Two-dimensional LiH³⁺ at a bond length of 0.25 in a trap: a lower bound from the local energy, built term by term

An electron moves in the xz plane around two fixed nuclei on the z axis: A, of charge 3, at z = −0.125, and B, of charge 1, at z = 0.125. Its distances are a from A, b from B and r from the origin. A harmonic trap of frequency 8 is centred on the origin. E is the ground-state energy. In atomic units, without the constant Coulomb energy between A and B,
  H = −∇²/2 + V, with V = −3/a − 1/b + 32r².
A large variational calculation gives E ≈ −21.3177 (computed). The task is to prove a lower bound without a basis set.

Use the elliptic coordinates λ = 4(a + b) and μ = 4(a − b), and let p = λ² − μ², so that λ ≥ 1, −1 ≤ μ ≤ 1 and V = (−1 + λ² + μ²)/2 − 32λ/p + 16μ/p. The lowest state is unique and has no nodes, so it is a function of λ and μ. With Δ = ∇²,
  |∇λ|² = 64(λ² − 1)/p, |∇μ|² = 64(1 − μ²)/p, ∇λ·∇μ = 0, Δλ = 64λ/p, Δμ = −64μ/p.

The local energy of φ = exp(−S) is
  W = Hφ/φ = V + ΔS/2 − |∇S|²/2.
For any state ψ of this form, integration by parts gives ⟨ψ|H − W|ψ⟩ = ∫|∇ψ − ψ∇φ/φ|²/2 ≥ 0, so E ≥ inf W (Barta's inequality). Here S must be finite inside the region. It may have cusps, but no kink across a line, which would add a delta function to W. W is concave in the coefficients of S, so optimizing them is a convex problem with one constraint for each configuration, and only a few constraints are active. Adding a multiple of f to S changes W at the rate Δf/2 − ∇S·∇f. It can raise the best bound by at most its coefficient times the sum of these rates, weighted by the active constraints' Lagrange multipliers. Limits are for ε → 0⁺. Where W diverges, the constraint is that its leading coefficient is not negative, and the rates are those of that coefficient. The rates use the printed coefficients. Multipliers and optimized values are only computed. The multipliers add up to 1, apart from those where W diverges, and negligible ones are left out. “Proved” means that W ≥ the bound, with its denominators cleared, was verified rigorously for all configurations by Bernstein subdivision. Proved bounds are rounded down, and the gaps and their percentages come from the bounds and E as printed.

Start with S = αλ + βμ, for which
  W = −32α²(λ² − 1)/p − 32β²(1 − μ²)/p + (−1 + λ² + μ²)/2 + 32(α − 1)λ/p + 16(1 − 2β)μ/p.
With β = 0.5 and α = 1, E ≥ −31.5 is proved, which leaves a gap of 10 to the computed E.
At the optimum, the active constraints are:
  (1) λ = 1.28, μ = −1 (on the axis, 0.035 from A): multiplier 0.5
  (2) λ = 1.28, μ = 1 (on the axis, 0.035 from B): multiplier 0.5
Constraint (1) lies on μ = −1, where
  W = −32α² + λ²/2 + 16(2β − 1)/(λ² − 1) + 32(α − 1)λ/(λ² − 1).

Each new term comes from a scan of simple ones, with constants sized from the variational wave function. Every candidate in turn is added, with all the coefficients roughly optimized, and one is picked by how much of the gap it closes, with a penalty for a long Δf. The other candidates shown are sampled afterwards, favouring those that gain, but leaving out any that beat it or nearly tie. Pairs of the candidates shown are tried too, though some may be skipped. A pair is kept only if it looks clearly better than those tried that include the term picked and have no tiny coefficient. The search also tries dropping a term that it added earlier, or changing any constant in it. These tries are reported only when they are adopted.

Round 1. About 55 candidates are tried for a term γf, including these:
  f = ln(3 + λ² − μ²), Δf = (256(λ² − μ² − λ⁴ + μ⁴)/(3 + λ² − μ²)² − 256(1 − λ² − μ²)/(3 + λ² − μ²))/p.
  f = ln(10 + λ² − μ²), Δf = (256(λ² − μ² − λ⁴ + μ⁴)/(10 + λ² − μ²)² − 256(1 − λ² − μ²)/(10 + λ² − μ²))/p.
  f = 1/(6 − μ), Δf = (128(1 − μ²)/(6 − μ)³ − 64μ/(6 − μ)²)/p.
  f = ln(1 + λ²), Δf = (128(2λ² − 1)/(1 + λ²) + 256(λ² − λ⁴)/(1 + λ²)²)/p.
With all the coefficients optimized again:
  f | rates at (1), (2) | weighted sum | best γ | bound
  ln(3 + λ² − μ²) | 29, 29 | 29 | 0.29 | −25.1
  ln(10 + λ² − μ²) | 14, 14 | 14 | 0.86 | −24.8
  1/(6 − μ) | 1.0, −2.0 | −0.5 | −20 | −22.7
  ln(1 + λ²) | −5.7, −5.7 | −5.7 | −0.13 | −30.5
Keep 1/(6 − μ), so that S = αλ + βμ + γ/(6 − μ).
With γ = −19.7, β = 1.1 and α = 0.83, E ≥ −22.75 is proved, which leaves a gap of 1.4.
At the optimum, the active constraints are:
  (1) λ = 1.35, μ = −0.75 (0.075 from A): multiplier 0.9
  (2) λ = 1.35, μ = 1 (on the axis, 0.044 from B): multiplier 0.1
Constraint (2) lies on μ = 1, where
  W = −32α² + λ²/2 − 16(50β + 2γ − 25)/(25(λ² − 1)) + 32(α − 1)λ/(λ² − 1).

Round 2. About 55 candidates are tried for a term δf, including these:
  f = ln(λ² + μ²), Δf = 256/(λ² + μ²)².
  f = ln(1 + λ²).
  f = 1/(5 + λ − μ), Δf = (128(λ² − μ²)/(5 + λ − μ)³ − 64(λ + μ)/(5 + λ − μ)²)/p.
  f = λ², Δf = 128(2λ² − 1)/p.
  f = 1/λ², Δf = 128(2/λ² − 3/λ⁴)/p.
With all the coefficients optimized again:
  f | rates at (1), (2) | weighted sum | best δ | bound
  ln(λ² + μ²) | −7.4, −35 | −10 | −0.020 | −22.54
  ln(1 + λ²) | −4.7, −7.2 | −5.0 | −0.21 | −21.88
  1/(5 + λ − μ) | 0.27, −0.92 | 0.15 | 4.8 | −22.53
  λ² | 41, 62 | 43 | 0.025 | −21.65
  1/λ² | 38, 58 | 40 | 0.015 | −22.31
Keep λ², so that S = αλ + βμ + γ/(6 − μ) + δλ².
With δ = 0.025, γ = −18.3, β = 1.056 and α = 0.774, E ≥ −21.66 is proved, which leaves a gap of 0.34.
At the optimum, the active constraints are:
  (1) λ = 1.96, μ = 1 (on the axis, 0.12 from B): multiplier 0.36
  (2) λ = 1.95, μ = −0.75 (0.15 from A): multiplier 0.33
  (3) λ = 1, μ = −0.74 (between A and B, 0.033 from A): multiplier 0.31
Constraint (3) lies on λ = 1, where
  W = μ²/2 + 32(α + 2δ − 1)/(1 − μ²) + 16(1 − 2β)μ/(1 − μ²) − 32γμ/((1 − μ²)(6 − μ)²) + 64γ/(6 − μ)³ − 32(β + γ/(6 − μ)²)².

Round 3. About 50 candidates are tried for a term ηf, including these:
  f = μ⁴/λ, Δf = 64(12μ²/λ − 2μ⁴/λ³ − 15μ⁴/λ)/p.
  f = μ², Δf = 128(1 − 2μ²)/p.
  f = μ/λ², Δf = 192(μ/λ² − 2μ/λ⁴)/p.
  f = ln(3 + μ), Δf = (64(μ² − 1)/(3 + μ)² − 64μ/(3 + μ))/p.
With all the coefficients optimized again:
  f | rates at (1), (2), (3) | weighted sum | best η | bound
  μ⁴/λ | −5.7, 18, 170 | 57 | 0.0018 | −21.60
  μ² | −23, 6.0, 48 | 8.6 | 0.036 | −21.40
  μ/λ² | 19, −14, 120 | 39 | no gain (meaning under about 1% of what is left to gain)
  ln(3 + μ) | −2.8, −0.075, −1.6 | −1.5 | −0.19 | −21.45
Keep μ², so that S = αλ + βμ + γ/(6 − μ) + δλ² + ημ².
With η = 0.035, δ = 0.0253, γ = −25.86, β = 1.2795 and α = 0.7677, E ≥ −21.399 is proved, which leaves a gap of 0.081.
At the optimum, the active constraints are:
  (1) λ = 1.97, μ = −0.41 (0.20 from A): multiplier 0.5334
  (2) λ = 1, μ = −0.4 (between A and B, 0.075 from A): multiplier 0.22
  (3) λ = 1.98, μ = −1 (on the axis, 0.12 from A): multiplier 0.21
  (4) λ = 1, μ = 0.84 (between A and B, 0.020 from B): multiplier 0.03
  (5) λ = 1.01, μ = −1 (on the axis, 0.0013 from A): multiplier 0.006
  (6) λ = 2, μ = 0.8 (0.15 from B): multiplier 0.0006

Round 4. About 45 candidates are tried for a term ζf, including these:
  f = ln(10 + λ²), Δf = (128(2λ² − 1)/(10 + λ²) + 256(λ² − λ⁴)/(10 + λ²)²)/p.
  f = ln(1.5 + μ), Δf = (64(μ² − 1)/(1.5 + μ)² − 64μ/(1.5 + μ))/p.
  f = 1/(1.5 + μ), Δf = (64μ/(1.5 + μ)² + 128(1 − μ²)/(1.5 + μ)³)/p.
  f = 1/λ².
  f = μ²/λ², Δf = 128(1/λ² − 3μ²/λ⁴)/p.
  f = ln(3 + λ²), Δf = (128(2λ² − 1)/(3 + λ²) + 256(λ² − λ⁴)/(3 + λ²)²)/p.
With all the coefficients optimized again:
  f | rates at (1), (2), (3), (4), (5), (6) | weighted sum | best ζ | bound
  ln(10 + λ²) | −5.8, 6.9, −7.6, 20, 290, −7.0 | −0.84 | −0.057 | −21.370
  ln(1.5 + μ) | −11, −49, 22, −55, 3200, −5.1 | 5.5 | 0.0028 | −21.383
  1/(1.5 + μ) | 16, 68, −44, 26, −6400, 2.5 | −23 | −0.00065 | −21.384
  1/λ² | 17, −76, 21, −220, −2800, 18 | −27 | −0.00065 | −21.389
  μ²/λ² | 7.6, 71, 16, −280, −6000, 9.4 | −21 | no gain
  ln(3 + λ²) | −16, 19, −21, 54, 790, −19 | −2.4 | −0.014 | −21.382
Keep ln(10 + λ²), so that S = αλ + βμ + γ/(6 − μ) + δλ² + ημ² + ζ ln(10 + λ²).
With ζ = −0.06, η = 0.035, δ = 0.0293, γ = −25.82, β = 1.27837 and α = 0.77145, E ≥ −21.371 is proved, which leaves a gap of 0.053.
At the optimum, the active constraints are:
  (1) λ = 1.17, μ = −0.41 (0.095 from A): multiplier 0.4194
  (2) λ = 2.54, μ = −0.41 (0.27 from A): multiplier 0.26
  (3) λ = 1.17, μ = −1 (on the axis, 0.021 from A): multiplier 0.13
  (4) λ = 2.5, μ = −1 (on the axis, 0.19 from A): multiplier 0.12
  (5) λ = 1.17, μ = 0.84 (0.041 from B): multiplier 0.07
  (6) λ = 2.5, μ = 0.8 (0.21 from B): multiplier 0.0006

Round 5. About 45 candidates are tried for a term κf, including these:
  f = μ³/λ, Δf = 128(3μ/λ − μ³/λ³ − 4μ³/λ)/p.
  f = 1/(5 + λ − μ).
  f = μ⁴/λ.
  f = 1/(1.5 − μ), Δf = (128(1 − μ²)/(1.5 − μ)³ − 64μ/(1.5 − μ)²)/p.
  f = 1/λ².
  f = 1/(0.5 + λ − μ), Δf = (128(λ² − μ²)/(0.5 + λ − μ)³ − 64(λ + μ)/(0.5 + λ − μ)²)/p.
With all the coefficients optimized again:
  f | rates at (1), (2), (3), (4), (5), (6) | weighted sum | best κ | bound
  μ³/λ | −54, −5.4, 220, −3.6, −30, 4.4 | 2.0 | no gain
  1/(5 + λ − μ) | −0.503, 0.665, 0.917, 0.774, −2.32, 0.959 | 0.012 | no gain
  μ⁴/λ | 42, 4.0, −290, 1.1, 0.77, 5.5 | −19 | −0.00032 | −21.368
  1/(1.5 − μ) | 1.8, 0.35, 14, 0.98, −18, −0.52 | 1.5 | 0.0010 | −21.369
  1/λ² | 13, 8.5, 42, 10, 23, 9.7 | 16 | 0.0011 | −21.357
  1/(0.5 + λ − μ) | −0.17, 4.4, 8.7, 4.0, −1.2, 13 | 2.6 | no gain
Keep 1/λ², so that S = αλ + βμ + γ/(6 − μ) + δλ² + ημ² + ζ ln(10 + λ²) + κ/λ².
With κ = 0.001, ζ = −0.09, η = 0.035, δ = 0.03026, γ = −25.81, β = 1.27803 and α = 0.77655, E ≥ −21.358 is proved, which leaves a gap of 0.040.
At the optimum, the active constraints are:
  (1) λ = 1.35, μ = −1 (on the axis, 0.044 from A): multiplier 0.3
  (2) λ = 2.7, μ = −0.4 (0.29 from A): multiplier 0.3
  (3) λ = 1, μ = −0.4 (between A and B, 0.075 from A): multiplier 0.22
  (4) λ = 1.35, μ = −0.41 (0.12 from A): multiplier 0.15
  (5) λ = 1, μ = 0.84 (between A and B, 0.020 from B): multiplier 0.03

Round 6. About 45 candidates are tried for a term νf, including these:
  f = μ³, Δf = 192(2μ − 3μ³)/p.
  f = ln(1.5 + μ).
  f = ln(3 − μ²), Δf = (128(2μ² − 1)/(3 − μ²) + 256(μ⁴ − μ²)/(3 − μ²)²)/p.
  f = μ⁴/λ², Δf = 384(2μ²/λ² − μ⁴/λ⁴ − 2μ⁴/λ²)/p.
  f = μ⁴/λ.
  f = ln(1.5 − μ), Δf = (64μ/(1.5 − μ) − 64(1 − μ²)/(1.5 − μ)²)/p.
With all the coefficients optimized again:
  f | rates at (1), (2), (3), (4), (5) | weighted sum | best ν | bound
  μ³ | 117, −10.4, −88.5, −45.7, −81.8 | 3.2 | 0.0029 | −21.353
  ln(1.5 + μ) | 78, −5.7, −49, −25, −55 | 5.5 | 0.0029 | −21.345
  ln(3 − μ²) | 39, −3.8, −32, −16, 39 | 2.3 | 0.0060 | −21.347
  μ⁴/λ² | −27, 1.3, 66, 20, −110 | 6.5 | no gain
  μ⁴/λ | −89, 3.2, 67, 27, −55 | −8.6 | no gain
  ln(1.5 − μ) | −15.6, 0.471, 4.00, 1.90, 101 | −0.34 | no gain
Keep ln(1.5 + μ), so that S = αλ + βμ + γ/(6 − μ) + δλ² + ημ² + ζ ln(10 + λ²) + κ/λ² + ν ln(1.5 + μ).
With ν = 0.003, κ = 0.001, ζ = −0.09, η = 0.042, δ = 0.03028, γ = −27.24, β = 1.31565 and α = 0.77624, E ≥ −21.347 is proved, which leaves a gap of 0.029.

In all, S = 0.77624λ + 1.31565μ − 27.24/(6 − μ) + 0.03028λ² + 0.042μ² − 0.09 ln(10 + λ²) + 0.001/λ² + 0.003 ln(1.5 + μ)
gives E ≥ −21.347. The gap is 0.29% of the first one. Optimized, all the terms give −21.345, and leaving out one that was added earlier would give:
  without 1/(6 − μ): −21.88
  without λ²: −21.63
  without μ²: −21.477
  without ln(10 + λ²): −21.377
  without 1/λ²: −21.357